The first gap of a non-separable three-dimensional optical lattice, without searching the zone

An atom in the infinite continuum has H = −(∂x² + ∂y² + 0.75∂z²) + V, of period 2π in each coordinate, with

V = −1.5 C₁ − 1.5 C₂ − 1.5 C₃ + 0.6 C₄ + 0.6 C₅ − 0.4 C₆ − 0.4 C₇
C₁ = cos x
C₂ = cos y
C₃ = cos z
C₄ = cos x cos y
C₅ = cos 2z
C₆ = cos 2x cos z
C₇ = cos 2x cos y cos z

All quantities are dimensionless, and Eₙ(k) is the nth Bloch level. Bound Δ = min E₂(k) − max E₁(k).

Bounds are rounded outwards (lower ones down, upper ones up). Percentages and bounds on Δ come from the printed numbers.

First compare with separable potentials. For factors in [−1, 1], a product falls short of 1 by at most the sum of their shortfalls, and is at most the mean of their squares. Both bounds are exact at the origin:

−1 + cos x + cos y ≤ C₄ ≤ 1/2 + (1/4) cos 2x + (1/4) cos 2y
−1 + cos 2x + cos z ≤ C₆ ≤ 1/2 + (1/4) cos 4x + (1/4) cos 2z
−2 + cos 2x + cos y + cos z ≤ C₇ ≤ 1/2 + (1/6) cos 4x + (1/6) cos 2y + (1/6) cos 2z
V ≥ V₋ = −1 − 0.9 cos x − (1/6) cos 4x − 0.9 cos y − (1/15) cos 2y − 1.5 cos z + (13/30) cos 2z
V ≤ V₊ = 1.5 − 1.5 cos x − 0.65 cos 2x − 1.9 cos y + 0.15 cos 2y − 2.3 cos z + 0.6 cos 2z

Their bands are sums of one-dimensional bands, whose edges are periodic or antiperiodic levels. Leaving out the constants:

axis | V₋: band 1 starts above | V₋: band 2 starts above | V₊: band 1 ends below
x | −0.320 | 0.576 | −0.915
y | −0.330 | 0.591 | −0.944
z | −0.690 | 0.260 | −1.212

So E₁ ≤ 1.5 − 0.915 − 0.944 − 1.212 = −1.571 and, exciting along x, E₂ ≥ −1 + 0.576 − 0.33 − 0.69 = −1.444. That proves Δ ≥ 0.127.

Next put walls at x, y, z = ±π. Every Bloch state is allowed by free (Neumann) walls, and every state within hard (Dirichlet) walls obeys any Bloch condition. So at all k, E₂ is at least the second free level N₂, and E₁ at most the first hard level D₁. The box's states separate by parity. Term by term V ≥ −(1.5×1 + 1.5×1 + 1.5×1 + 0.6×1 + 0.6×1 + 0.4×1 + 0.4×1) = −6.5, and subdividing the cell proves V ≥ v = −4.11.

The factor cosⁿ(x/2) vanishes on the walls, and has ⟨−∂x²⟩ = n²/(8n − 4) and ⟨cos hx⟩ = n!²/[(n − h)!(n + h)!]. The product with n = 3, 2 and 2 has kinetic energy 9/20 + 1/3 + 1/4, and ⟨C₁⟩ = 3/4, ⟨C₂⟩ = 2/3, ⟨C₃⟩ = 2/3, ⟨C₄⟩ = 1/2, ⟨C₅⟩ = 1/6, ⟨C₆⟩ = 1/5 and ⟨C₇⟩ = 2/15. So D₁ ≤ −1.825, which with the bound from V₋ gives Δ ≥ 0.381.

N₂ is the least of the second all-even free level and the other parities' lowest ones.

In large bases of sines and cosines, Ritz's method and a Schur complement, with V ≥ −4.11 on the omitted functions, give:

walls | first function | its energy | lowest level | second level
free | 1 | 0 | [−1.925, −1.924] | [−0.205, −0.204]
free | sin(z/2) | 0.9375 | [−0.99824, −0.99823] | –
free | sin(y/2) | 1 | [−0.835, −0.834] | –
free | sin(x/2) | 1 | [−0.684, −0.683] | –
free | sin(y/2) sin(z/2) | 1.9375 | [0.061, 0.062] | –
free | sin(x/2) sin(z/2) | 1.9375 | [0.098, 0.099] | –
free | sin(x/2) sin(y/2) | 2.15 | [0.660, 0.661] | –
free | sin(x/2) sin(y/2) sin(z/2) | 3.0875 | [1.453, 1.454] | –
hard | cos(x/2) cos(y/2) cos(z/2) | −1.4125 | [−1.87757, −1.87756] | –

So N₂ ≥ −0.99824, from the sin(z/2) level, D₁ ≤ −1.87756, and Δ ≥ 0.87932. Conversely, E₂ ≤ −0.99823 at k = (0, 0, 1/2) and E₁ ≥ −1.87757 at (1/2, 1/2, 1/2), so Δ ≤ 0.87934. Reflected in the walls, a box's states are Bloch states, and here the walls lose nothing within the precision. Smaller bases, with at least one function for each level, fall short of that upper bound on Δ as follows.

kinetic energy up to | free functions | N₂ ≥ | D₁ ≤ | Δ ≥ | relative shortfall | time
1 | 13 | −3.58 | −1.41 | −2.17 | 347% | 0.1 s
2.5 | 36 | −2.50 | −1.49 | −1.01 | 215% | 0.2 s
5 | 88 | −1.063 | −1.846 | 0.783 | 11% | 91 ms
10 | 213 | −0.9993 | −1.8757 | 0.8764 | 0.33% | 53 ms
20 | 548 | −0.99824 | −1.87754 | 0.87930 | 0.0045% | 0.1 s

Moving one pair of walls to 0 and 2π gives N₂ ≥ −1.907 and D₁ ≤ −0.661 for x; N₂ ≥ −1.902 and D₁ ≤ −0.818 for y; N₂ ≥ −1.919 and D₁ ≤ −0.949 for z. Each of these fails to separate the bands.